15 spin-polarized electrons on Haldane's sphere at 2l = 25 with softened Coulomb repulsion

N = 15 spin-polarized electrons share the 26 orbitals of one Landau level on a sphere, a finite shell with l = 25/2. That is one flux quantum below the value 2l = (5/3) N + 1 of Jain's ν = 3/5 state. With n_m the number of pairs of angular momentum 2l − m (m odd), and Haldane's pseudopotentials V_m as coefficients,
H = 0.402 n₁ + 0.2815 n₃ + 0.231 n₅ + 0.2026 n₇ + 0.1844 n₉ + 0.1718 n₁₁ + 0.1627 n₁₃ + 0.1559 n₁₅ + 0.151 n₁₇ + 0.1474 n₁₉ + 0.1449 n₂₁ + 0.1434 n₂₃ + 0.1427 n₂₅.
These are the rounded values for 1/√(r² + 1) (in units of e²/εℓ) in the n = 0 Landau level, with r the chord in magnetic lengths ℓ and radius √(25/2). There is no neutralizing background. Bound the ground-state energy E.

Bounds are rounded outwards (lower ones down, upper ones up), and the certificate's constant down. Gaps come from the printed numbers, and the shares of the excess are rounded to sum to 100%.

The 13 numbers n_m ≥ 0 sum to 105. Spread evenly over the pair states they give 24.033, the mean energy of all 7,726,160 states. The occupations 11000011111111000000111110 of the L_z orbitals give E ≤ 23.386. An unrestricted determinant (0.3 s) gives E ≤ 23.298. The best vector in 157,004 occupation states (40 s) gives E ≤ 23.135. Gaps to the best upper bound are given as shares of the 0.898 gained below that mean.

Minimizing ⟨H⟩ over mean n_m, under conditions that every state obeys, bounds E from below. The rank-k density multipole has the square G_k = 15 + 2 Σ R_k(m) n_m ≥ 0, where the 6j symbol in R_k(m) = 26(−1)^m{25/2 25/2 25−m; 25/2 25/2 k} makes it a polynomial in x = (25 − m)(26 − m)/337.5 − 1: R₁ = x, R₂ = (675 x² + 2 x − 225)/448. The eleven holes form h_m = n_m − (2/13) w_m ≥ 0 pairs in a channel of w_m states, so n₁ ≥ 98/13, n₃ ≥ 90/13, n₅ ≥ 82/13 and so on.
With G₁ alone, the minimum 20.492 has n₇ ≈ 62.09 and n₉ ≈ 42.91, where R₁ ≈ 0.013, −0.194 and G₁ = 0. Dually, with rounded multipliers, every V_m ≥ 0.2014 + 0.0878 R₁, and Σ R_k n_m ≥ −7.5, so E ≥ 105·0.2014 − 7.5·0.0878 ≥ 20.488.
With G₁ and G₂ alone, the minimum 21.835 has n₅ ≈ 73.87, n₇ ≈ 5.50 and n₂₅ ≈ 25.63, where R₂ ≈ −0.411, −0.502, 1.000 and G₁ = G₂ = 0. Dually, again with rounded multipliers, every V_m ≥ 0.2182 + 0.1095 R₁ + 0.0340 R₂, so E ≥ 105·0.2182 − 7.5·0.1435 ≥ 21.834.
With G₁, …, G₃ alone, the minimum 22.595 has n₃ ≈ 38.01, n₅ ≈ 17.77, n₁₃ ≈ 17.29 and n₁₅ ≈ 31.93, where R₃ ≈ −0.442, −0.340, 0.423, 0.252 and G₁ = G₂ = G₃ = 0.
With G₁, …, G₄ alone, the minimum 22.789 has n₁ ≈ 1.96, n₃ ≈ 42.32, n₁₁ ≈ 46.05, n₁₃ ≈ 4.12 and n₂₅ ≈ 10.55, where R₄ ≈ −0.277, −0.315, −0.060, −0.341, 1.000 and G₁ = G₂ = G₃ = G₄ = 0.
Each row gives the bound, and the multipole that its minimum violates most, both from unrounded n_m.
conditions | E ≥ | gap | worst multipole | time
G_k, k ≤ 1 | 20.492 | 294% | G₂ = −86 | <1 ms
G_k, k ≤ 2 | 21.835 | 145% | G₃ = −87 | <1 ms
G_k, k ≤ 3 | 22.595 | 60% | G₄ = −43 | 1 ms
G_k, k ≤ 4 | 22.789 | 39% | G₁₁ = −52 | 2 ms
G_k, k ≤ 5 | 22.870 | 30% | G₁₃ = −11 | 2 ms
G_k, k ≤ 6 | 22.870 | 30% | G₁₃ = −11 | 3 ms
G_k, k ≤ 8 | 22.870 | 30% | G₁₃ = −11 | 3 ms
G_k, k ≤ 10 | 22.873 | 29% | G₁₁ = −16 | 5 ms
G_k, k ≤ 12 | 22.890 | 27% | G₁₃ = −12 | 5 ms
G_k, k ≤ 16 | 22.907 | 25% | G₂₂ = −2.4 | 7 ms
G_k, k ≤ 20 | 22.907 | 25% | G₂₂ = −2.4 | 10 ms
G_k, k ≤ 25 | 22.910 | 25% | all ≥ 0 | 20 ms
all G_k, holes | 22.965 | 19% | all ≥ 0 | 20 ms
Onsager's choice, subtracting the potential's own multipole expansion, gives 22.643 (gap 55%).

A rounded certificate for the full linear program subtracts
0.07038 G₁ + 0.03529 G₂ + 0.01354 G₃ + 0.00307 G₄ + 0.0001 G₁₃ + 0.00003 G₁₄ + 0.03047 h₁ + 0.00057 h₇ + 0.00047 h₉ + 0.00021 h₁₇ + 0.00033 h₁₉ + 0.00012 h₂₁
from H, leaving the constant −1.599447 and pair energies ≥ 0.233942. So E ≥ 105·0.233942 − 1.599447 ≥ 22.964. The best trial state's excess of 0.171 over that sits, by unrounded values, in h₁ (43%), G₃ (20%), G₂ (19%) and G₄ (11%), with the other 7% in smaller terms. The unrounded certificate, which isn't printed, proves the stronger 22.965.

For cubic O, O†O + OO† has no three-body part, so it constrains the n_m too. Its positivity for O = a†a†a† (T1: 33 blocks up to 4×4, 80 ms) gives 22.978 (gap 17%). Adding O = a†a†a (T2: 37 blocks up to 13×13, 0.2 s) gives 23.068 (gap 7.5%). In all, 23.068 ≤ E ≤ 23.135, with the lower bound from the run with T2, whose own certificate isn't printed.

The mean n_m for m ≤ 19 at each optimum, and the structure factor from all the unrounded n_m (uncertified):
m | x | spread evenly | linear program | + T1, T2 | best trial
1 | 0.78 | 15.83 | 7.54 | 8.92 | 9.91
3 | 0.50 | 14.54 | 21.10 | 20.21 | 18.43
5 | 0.24 | 13.25 | 20.00 | 14.73 | 14.54
7 | 0.01 | 11.95 | 5.69 | 10.33 | 11.64
9 | −0.19 | 10.66 | 5.08 | 9.62 | 10.26
11 | −0.38 | 9.37 | 11.89 | 9.87 | 9.23
13 | −0.54 | 8.08 | 13.81 | 9.20 | 8.42
15 | −0.67 | 6.78 | 9.11 | 7.58 | 7.47
17 | −0.79 | 5.49 | 2.62 | 5.69 | 6.09
19 | −0.88 | 4.20 | 2.00 | 4.09 | 4.43
G_k/15 for k = 1, …, 12, linear program: 0, 0, 0, 0, 0.98, 2.46, 0.08, 0.66, 0.63, 0.63, 0.35, 0.20.
+ T1, T2: 0.00, 0.04, 0.12, 0.25, 1.00, 1.26, 0.90, 0.68, 0.51, 0.37, 0.28, 0.24.
Best trial: 0.003, 0.06, 0.17, 0.39, 0.98, 0.95, 0.86, 0.68, 0.50, 0.41, 0.34, 0.31.

Adding ⟨H⟩ ≤ 23.135 and extremizing each quantity proves that every ground state has 8.62 ≤ ⟨n₁⟩ ≤ 10.70, 14.70 ≤ ⟨n₃⟩ ≤ 22.31, 4.05 ≤ ⟨G₅⟩ ≤ 22.95 and G₁ ≤ 0.865. As L(L + 1) = 168.75 G₁, its angular momentum is L ≤ 23/2, out of a possible 165/2.